A quantum dot of 20 unit cubes in three layers

Layer 1:
A B ·
C D ·
E F G

Layer 2:
H I ·
J K ·
L M ·

Layer 3:
N O ·
P Q ·
R S T

Layers are stacked along z, with x to the right and y up the page. Bound the lowest eigenvalue λ of the continuum −∇² in the union of A to T, with ψ = 0 on its surface. Which shared faces matter most to the lower bound?

Bounds are rounded outwards (lower ones down, upper ones up). Gaps and losses come from the printed bounds.

Enlarging the dot lowers λ, so the enclosing 3×3×3 box gives λ ≥ π²(1/9 + 1/9 + 1/9) ≥ 3.289. The ball of the same volume 20, with a radius just under 1.6839, lies lower too (Faber–Krahn), so λ ≥ π²/1.6839² ≥ 3.480. Along a wall-to-wall chord of length ℓ, the kinetic energy is at least π²/ℓ² per unit probability. Summed over the axis-parallel chords through a point, 1/ℓ² is 1/9 + 1/9 + 1/9 = 1/3 in E, F, R and S; 1/9 + 1/9 + 1/4 = 17/36 in A, B, C, D, H, I, J, K, L, M, N, O, P and Q; 1/9 + 1 + 1 = 19/9 in G and T. So λ ≥ π²/3 ≥ 3.289.

A plane section, which costs at least its own lowest level (certified separately), can replace two of the chords. Each cube then pays for its section and for the chord normal to it.

normal | sections and their lower bounds | a cheapest cube | λ ≥
x | ACEHJLNPR, BDFIKMOQS 2.19; G, T 19.73 | E: 2.19 + π²/9 | 3.28
y | EFGLMRST 3.40; ABHINO, CDJKPQ 3.56 | E: 3.40 + π²/9 | 4.49
z | ABCDEFG, NOPQRST 3.47; HIJKLM 3.56 | A: 3.47 + π²/9 | 4.56

The inscribed 2×3×3 box ABCDEFHIJKLMNOPQRS gives λ ≤ 17π²/36 ≤ 4.661. A better trial state mixes the normalized ground states of three boxes, each extended by zero: u₁ on ABCDEFHIJKLMNOPQRS (2×3×3, level 4.661), u₂ on EFG (3×1×1, level 20.84) and u₃ on RST (3×1×1, level 20.84). Where they overlap, (∫uᵢuⱼ, ∫∇uᵢ·∇uⱼ) is (0.103, 0.342) for u₁u₂ and u₁u₃. These are rounded to the safe side, and ψ = 100u₁ + u₂ + u₃ has ∫ψ² ≥ 10043.2 and ∫|∇ψ|² ≤ 46788.48, so λ ≤ 4.659.

Hersch's method gives each shared face its own number p, and adds p∫ψ² over that face to the energy on one side and −p∫ψ² on the other, which changes nothing in total. Each cube then separates into intervals with these Robin coefficients at their ends (∞ at walls), and λ is at least the lowest cube's level. The table gives each interval's two coefficients and its ground state, with rounded constants and coordinates measured within the cube, and adds up the exact levels, each rounded down.

cube | x ends: ground state | y | z | level ≥
A | (∞, 0.01): sin(1.58x) | (−0.63, ∞): sin(1.02(1−y)) | (∞, −0.6): sin(1.05z) | 2.487 + 1.031 + 1.108 = 4.626
B | (−0.01, ∞): sin(1.56(1−x)) | (−0.6, ∞): sin(1.05(1−y)) | (∞, −0.61): sin(1.04z) | 2.447 + 1.108 + 1.082 = 4.637
C | (∞, −0.04): sin(1.54x) | (0.61, 0.63): cos(1.06y − 0.52) | (∞, −0.6): sin(1.05z) | 2.386 + 1.121 + 1.108 = 4.615
D | (0.04, ∞): sin(1.60(1−x)) | (0.43, 0.6): cos(0.971y − 0.42) | (∞, −0.59): sin(1.06z) | 2.546 + 0.942 + 1.133 = 4.621
E | (∞, 0.01): sin(1.58x) | (∞, −0.61): sin(1.04y) | (∞, −0.62): sin(1.03z) | 2.487 + 1.082 + 1.057 = 4.626
F | (−0.01, 3.89): sin(1.25(1−x) + 0.31) | (∞, −0.43): sin(1.24y) | (∞, −0.43): sin(1.24z) | 1.566 + 1.527 + 1.527 = 4.620
G | (−3.89, ∞): sinh(3.89(1−x)) | (∞, ∞): sin(πy) | (∞, ∞): sin(πz) | −15.107 + 9.869 + 9.869 = 4.631
H | (∞, 0): sin(πx/2) | (−0.61, ∞): sin(1.04(1−y)) | (0.6, 0.6): cos(1.04z − 0.52) | 2.467 + 1.082 + 1.089 = 4.638
I | (0, ∞): cos(πx/2) | (−0.62, ∞): sin(1.03(1−y)) | (0.61, 0.61): cos(1.05z − 0.53) | 2.467 + 1.057 + 1.105 = 4.629
J | (∞, −0.01): sin(1.56x) | (0.58, 0.61): cos(1.04y − 0.51) | (0.6, 0.6): cos(1.04z − 0.52) | 2.447 + 1.080 + 1.089 = 4.616
K | (0.01, ∞): sin(1.58(1−x)) | (0.55, 0.62): cos(1.03y − 0.49) | (0.59, 0.59): cos(1.04z − 0.52) | 2.487 + 1.063 + 1.072 = 4.622
L | (∞, −0.06): sin(1.53x) | (∞, −0.58): sin(1.08y) | (0.62, 0.62): cos(1.06z − 0.53) | 2.345 + 1.159 + 1.121 = 4.625
M | (0.06, ∞): sin(1.61(1−x)) | (∞, −0.55): sin(1.11y) | (0.43, 0.43): cos(0.895z − 0.45) | 2.585 + 1.234 + 0.801 = 4.620
N | (∞, 0.01): sin(1.58x) | (−0.63, ∞): sin(1.02(1−y)) | (−0.6, ∞): sin(1.05(1−z)) | 2.487 + 1.031 + 1.108 = 4.626
O | (−0.01, ∞): sin(1.56(1−x)) | (−0.6, ∞): sin(1.05(1−y)) | (−0.61, ∞): sin(1.04(1−z)) | 2.447 + 1.108 + 1.082 = 4.637
P | (∞, −0.04): sin(1.54x) | (0.61, 0.63): cos(1.06y − 0.52) | (−0.6, ∞): sin(1.05(1−z)) | 2.386 + 1.121 + 1.108 = 4.615
Q | (0.04, ∞): sin(1.60(1−x)) | (0.43, 0.6): cos(0.971y − 0.42) | (−0.59, ∞): sin(1.06(1−z)) | 2.546 + 0.942 + 1.133 = 4.621
R | (∞, 0.01): sin(1.58x) | (∞, −0.61): sin(1.04y) | (−0.62, ∞): sin(1.03(1−z)) | 2.487 + 1.082 + 1.057 = 4.626
S | (−0.01, 3.89): sin(1.25(1−x) + 0.31) | (∞, −0.43): sin(1.24y) | (−0.43, ∞): sin(1.24(1−z)) | 1.566 + 1.527 + 1.527 = 4.620
T | (−3.89, ∞): sinh(3.89(1−x)) | (∞, ∞): sin(πy) | (∞, ∞): sin(πz) | −15.107 + 9.869 + 9.869 = 4.631

Hence λ ≥ 4.615, set by C and P, which beats the planes' 4.56. Subdividing tightens this. Each row below uses the optimal p on its grid for the lower bound, and Rayleigh–Ritz with piecewise triquadratic functions for the upper one. Graded parts grow as 1:3:5 from both ends.

parts per side | numbers p | functions | lower | upper | gap/upper | time
1 | 35 | 79 | 4.623 | 4.672 | 1.0% | 20 ms
2 equal | 380 | 919 | 4.631 | 4.648 | 0.37% | 90 ms
4 equal | 3440 | 8719 | 4.6375 | 4.6445 | 0.15% | 1.5 s
4 graded | 3440 | 8719 | 4.6396 | 4.6443 | 0.10% | 1.8 s
6 graded | 12060 | 31079 | 4.6414 | 4.6437 | 0.050% | 21 s

The undivided cubes give 4.623 with optimal p. Here one face at a time is held at p = 0, a plain Neumann cut, and the others are re-optimized.

face | size of its best p | λ ≥ | loss
I–K or H–J | 0.62 | 4.567 | 0.056
C–J or J–P | 0.60 | 4.570 | 0.053
D–K or K–Q | 0.58 | 4.572 | 0.051
J–L | 0.59 | 4.572 | 0.051
K–M | 0.55 | 4.576 | 0.047
F–G or S–T | 3.89 | 4.579 | 0.044
E–L or L–R | 0.63 | 4.606 | 0.017
A–C or N–P | 0.63 | 4.607 | 0.016
C–E or P–R | 0.61 | 4.607 | 0.016
B–I or I–O or B–D or O–Q | 0.61 | 4.608 | 0.015
A–H or H–N | 0.60 | 4.608 | 0.015
D–F or Q–S or F–M or M–S | 0.43 | 4.614 | 0.009
L–M | 0.06 | 4.623 | <0.001
C–D or P–Q | 0.03 | 4.623 | <0.001

No other face costs more than the last row. The largest p, 3.89 at F–G (tied with one other), isn't the most needed: its two cubes hold 2.1% of the best trial state, and those of I–K hold 24%.